An electron in a layer with a magnetic field: local-energy bounds

In effective atomic units, H = −½ d²/dz² + 0.03125z² acts in the 1D continuum region 0 < z < 3, with ψ = 0 on both walls. A magnetic field B = 0.25 lies in the plane of the walls, and the momentum along them centres its parabola at z = 0. Bound E, the lowest level, from both sides.

Bounds, including intermediate ones, are rounded outwards (lower ones down, upper ones up). Gaps and shortfalls come from the printed numbers.

Since 0.03125z² ≥ 0, and the lowest level without it is at least 0.5483, E ≥ 0.5483.

Put z = 3x and write ψ = f(x). On 0 < x < 1,
  Hf = [−16f″ + 81x² f]/288.
The boundary conditions are f(0) = 0 and f(1) = 0. If f > 0 inside, E lies between the extremes of the local energy e = Hf/f (Barta). For e to stay finite, f needs f″(0) = 0 and f″(1) = 0.

Degree 4 allows:
  f = x(1 − x)(1 + x − x²) = x − 2x³ + x⁴,
  f′ = 1 − 6x² + 4x³,
  f″ = −12x + 12x²,
  288·Hf = 192x − 192x² + 81x³ − 162x⁵ + 81x⁶,
  e = (64 + 27x² + 27x³ − 27x⁴)/(96 + 96x − 96x²).
Expand both polynomials in x^j(1 − x)^(4 − j):
j | numerator | denominator | ratio
0 | 64 | 96 | 0.667
1 | 256 | 480 | 0.533
2 | 411 | 768 | 0.535
3 | 337 | 480 | 0.702
4 | 91 | 96 | 0.948
The denominators are positive, so f has no other zero and e is a weighted mean of the ratios. Rows 1 and 4 prove 0.533 ≤ E ≤ 0.948.

Degree 9 does better:
  f = x(1 − x)(67 + 67x − 59x² − 57x³ + 21x⁴ + 48x⁵ − 35x⁶ + 7x⁷) = 67x − 126x³ + 2x⁴ + 78x⁵ + 27x⁶ − 83x⁷ + 42x⁸ − 7x⁹,
  f′ = 67 − 378x² + 8x³ + 390x⁴ + 162x⁵ − 581x⁶ + 336x⁷ − 63x⁸,
  f″ = −756x + 24x² + 1560x³ + 810x⁴ − 3486x⁵ + 2352x⁶ − 504x⁷,
  288·Hf = 12096x − 384x² − 19533x³ − 12960x⁴ + 45570x⁵ − 37470x⁶ + 14382x⁷ + 2187x⁸ − 6723x⁹ + 3402x¹⁰ − 567x¹¹,
  e = (4032 + 3904x − 2607x² − 6927x³ + 8263x⁴ − 4227x⁵ + 567x⁶ + 1296x⁷ − 945x⁸ + 189x⁹)/(6432 + 6432x − 5664x² − 5472x³ + 2016x⁴ + 4608x⁵ − 3360x⁶ + 672x⁷).
Expand both polynomials in x^j(1 − x)^(9 − j):
j | numerator | denominator | ratio
0 | 4032 | 6432 | 0.62687
1 | 40192 | 64320 | 0.62488
2 | 173777 | 277344 | 0.62658
3 | 422824 | 675264 | 0.62616
4 | 638610 | 1020864 | 0.62556
5 | 623250 | 995040 | 0.62636
6 | 393816 | 628032 | 0.62706
7 | 156077 | 249024 | 0.62675
8 | 35464 | 56640 | 0.62613
9 | 3545 | 5664 | 0.62588
Rows 1 and 6, rounded outwards, prove 0.62487 ≤ E ≤ 0.62707. Subdivision sharpens that to 0.62588 ≤ E ≤ 0.62687, with e least at x = 1.

The next level is Δ ≈ 1.66 higher. Polynomials fitted to flatten e about a numerical solution's energy, checked exactly, give:
degree | lower | upper | gap/Δ | seconds
6 | 0.609 | 0.645 | 0.022 | 0.008
8 | 0.6254 | 0.6271 | 0.0010 | 0.01
10 | 0.626223 | 0.626265 | 2.5e-5 | 0.02
12 | 0.62624364 | 0.62624445 | 4.9e-7 | 0.02

At E ≈ 0.6262 the eigenfunction's series begins x − 1.88x³ + 1.31x⁵, and f/67 begins x − 1.88x³ + 0.0299x⁴ + 1.16x⁵. The printed f of degree 9 has ⟨z⟩ ≈ 1.467, against 1.467 for the eigenfunction (both uncertified). Its bounds are 6.0e-4 Δ apart, while its mean energy is only 1.2e-8 Δ above E (from unrounded values). The comparison bound falls short of the best upper bound by 0.047 Δ (potential's minimum).

Local-energy bounds on the same level as the outer wall moves:
outer wall's z | lower | upper
2.1 | 1.1577 | 1.1578
2.7 | 0.7404 | 0.7405
3 | 0.6262 | 0.6263
3.9 | 0.4514 | 0.4515